The best shape of cluster for the ionic Hubbard model on the hyperhoneycomb lattice at n = 1

Spin-½ electrons move on an infinite three-dimensional lattice with sites A, B, C and D in each cell. Each cell's bonds, with the far end's cell offset in brackets, are of two types:
  α (zigzag chains): A–B, C–D, B–A(1,0,0), D–C(0,1,0), with t = 1
  β (between chains): B–C, D–A(0,0,1), with t = 0.5
Each site has three bonds.

  H = −Σ_bonds t T_ij + Σ_sites [(U/2) q_i² + ε q_i],

with T_ij = Σ_σ (c†_iσ c_jσ + h.c.) and q_i = n_i − 1. Here U = 5; ε = −1 on A and C; ε = 1 on B and D. There is n = 1 electron per site, and e is the ground-state energy per site.

Which of these clusters of six sites gives the highest lower bound on e? Sites are named by position, so B100 is site B of cell (1,0,0).
  (a) B000 C000 D000 A001 B001 C001
  (b) B000 C000 D000 A001 B001 A100
  (c) A000 B000 C000 A100 B100 C100
  (d) A000 B000 C000 D000 A001 C010
  (e) A000 B000 C000 D000 C010 D010
  (f) A000 B000 C000 D000 A100 B100
  (g) A000 B000 C000 D000 C010 A100
  (h) B011 D100 C110 D110 A111 B111
  (i) B001 C100 D100 A101 B101 C110

Bounds are rounded outwards (lower ones down, upper ones up). Gaps come from the printed numbers.

Averaging a ground state over the lattice's symmetries keeps its energy and gives equivalent terms equal means. The equivalent sites are A ~ C and B ~ D. So if a cluster operator h has the same total coefficient, for each type of term, as one cell of H − μ Σ q_i, then 4e = ⟨h⟩, which is at least the lowest level λ of h over all sectors of particle number and Sᶻ. Each bound has its own best μ, and a cluster's means refer to a mixture of the lowest states of h with the right density. A cell has four α bonds and two β bonds, so with the sites numbered as listed, equal weights are:
cluster | bonds | shape | weight of a bond (α, β) | of a site (A, B)
(a) | α 23 45, β 12 34 56 | path | 2, 2/3 | 2/3, 2/3
(b) | α 16 23 45, β 12 34 | path | 4/3, 1 | 2/3, 2/3
(c) | α 12 24 45, β 23 56 | tree | 4/3, 1 | 1/2, 1
(d) | α 12 34 46, β 23 45 | tree | 4/3, 1 | 1/2, 1
(e) | α 12 34 45 56, β 23 | path | 1, 2 | 2/3, 2/3
(f) | α 12 25 34 56, β 23 | tree | 1, 2 | 2/3, 2/3
(g) | α 12 26 34 45, β 23 | tree | 1, 2 | 1/2, 1
(h) | α 15 23 34 56, β 45 | tree | 1, 2 | 1, 1/2
(i) | α 14 23 36 45, β 34 | tree | 1, 2 | 2/3, 2/3

Upper bounds come from trial states. Uncorrelated sites, filled at random so as to minimize just the on-site terms, have energy 0. A Hartree–Fock state (local spins up to 0.39, hardly any net spin) gives e ≤ −0.4719. Separate rods holding 7/9 of the bonds, in matrix-product states of bond dimension 120, give e ≤ −0.5016. A gap is the distance from a lower bound to −0.5016, relative to the energy 0.5016 gained over the uncorrelated sites.

Each bound is at its best μ. N lists the particle numbers in one optimal mixture, with uncertified probabilities.
cluster | equal weights | optimized weights | gap | N | seconds
(a) | −1.3992 | −1.1998 | 139% | 6 | 0.5
(b) | −1.2095 | −1.1999 | 139% | 6 | 0.5
(c) | −0.8782 | −0.7280 | 45% | 6 (0.75), 7 (0.25) | 0.8
(d) | −0.9429 | −0.7667 | 53% | 6 (0.80), 7 (0.20) | 0.8
(e) | −0.9347 | −0.8318 | 66% | 5 (0.005), 6 (0.989), 7 (0.006) | 0.6
(f) | −0.9262 | −0.7302 | 46% | 5 (0.07), 6 (0.86), 7 (0.07) | 0.7
(g) | −0.7864 | −0.7600 | 52% | 6 (0.81), 7 (0.19) | 0.5
(h) | −0.7864 | −0.7600 | 52% | 5 (0.19), 6 (0.81) | 0.5
(i) | −0.8254 | −0.7224 | 44% | 6 | 0.3

Cluster (i) is best after optimization, while with equal weights (g) and (h) tie for best. Reweighting helps (a) most, by 0.1994.

The weights of (b), at μ = 0.15, round to
  h = −0.22 T_16 − 3.55 T_23 − 0.23 T_45 − 0.5 T_12 − 0.5 T_34 + 4.43 q_2² + 0.59 q_4² − 0.02 q_6² + 0.59 q_1² + 4.43 q_3² − 0.02 q_5² − 1.88 q_2 − 0.34 q_4 − 0.08 q_6 + 0.14 q_1 + 1.68 q_3 − 0.12 q_5.
With 0, 1, 2, … electrons the lowest levels are about 10.60, 2.07, −2.75, −3.74, −4.28, −4.59, −4.799, −4.777, −4.68, −4.33, −3.55, 1.07, 9.40. The proved minimum gives e ≥ −4.7994/4 ≥ −1.1999.

The weights of (c), at μ = 0.16, round to
  h = −1.33 T_12 − 1.96 T_24 − 0.71 T_45 − 0.87 T_23 − 0.13 T_56 + 0.92 q_1² + 0.2 q_3² + 3.89 q_4² − 0.01 q_6² + 4.64 q_2² + 0.36 q_5² − 0.55 q_1 − 0.17 q_3 − 1.61 q_4 + 0.01 q_6 + 1.59 q_2 + 0.09 q_5.
The levels are about 10.64, 3.88, −0.43, −1.91, −2.55, −2.911, −2.916, −2.912, −2.903, −2.39, −1.62, 2.01, 9.36. The proved minimum gives e ≥ −2.9159/4 ≥ −0.7290. A separate certificate, not shown, has less rounded coefficients, and its own minimum over all particle numbers gives −0.7280.

For (i), at μ = 0, h is the sum over rows of the coefficient times the average of the operators.
operators | equal share | mean at equal shares (uncertified) | optimized coefficient, rounded
T_ij on α bonds, total −4:
  T_14, T_45 | 1/2 | 1.09 | −2
  T_23, T_36 | 1/2 | 1.09 | −2
q_i² on A and C, total 5:
  q_2², q_6² | 2/3 | 0.16 | 0.9
  q_4² | 1/3 | 0.31 | 4.1
q_i² on B and D, total 5:
  q_1², q_5² | 2/3 | 0.16 | 0.9
  q_3² | 1/3 | 0.31 | 4.1
q_i on A and C, total −2:
  q_2, q_6 | 2/3 | 0.07 | −0.62
  q_4 | 1/3 | 0.14 | −1.38
q_i on B and D, total 2:
  q_1, q_5 | 2/3 | −0.07 | 0.62
  q_3 | 1/3 | −0.14 | 1.38
The terms that leave no choice add −T_34.
The levels are about 10.00, 3.86, 0.20, −1.19, −2.35, −2.881, −2.890, −2.881, −2.35, −1.19, 0.20, 3.86, 10.00. The proved minimum gives e ≥ −2.8898/4 ≥ −0.7225. A separate certificate with less rounded coefficients gives −0.7224. Equal weights let ⟨q_3²⟩ exceed ⟨q_1²⟩ by 0.15, and the optimum brings both to about 0.24.

The gap 0.2208 of (i) splits among the terms of H by the difference of their uncertified means:
term | coefficient per site | mean in the bound | in the best trial state | part of the gap
T_ij on α bonds | −1 | 1.0917 | 0.8187 | 0.273
T_ij on β bonds | −0.25 | 0.4592 | 0.1236 | 0.084
q_i² on A and C | 1.25 | 0.2426 | 0.1799 | −0.078
q_i² on B and D | 1.25 | 0.2426 | 0.1799 | −0.078
q_i on A and C | −0.5 | 0.1224 | 0.1018 | 0.010
q_i on B and D | 0.5 | −0.1224 | −0.1018 | 0.010

Two shapes can share H, each adding its own λ. Pairing (i) with (c) gives −0.7194 and with (f) −0.7210, and pairing it with (a), (b), (d), (e), (g) or (h) gains nothing at this precision.

Result: −0.7194 ≤ e ≤ −0.5016, a gap of 43%. The lower bound comes from pairing (i) with (c), by a separate certificate that is not shown. The best mean-field energy found, −0.4719, is too high by 0.0297 to 0.2475.

With U tripled, the optimized bounds become (a) −0.5164, (b) −0.5164, (c) −0.2410, (d) −0.2822, (e) −0.2968, (f) −0.2392, (g) −0.2826, (h) −0.2826 and (i) −0.2368, so the lead is unchanged.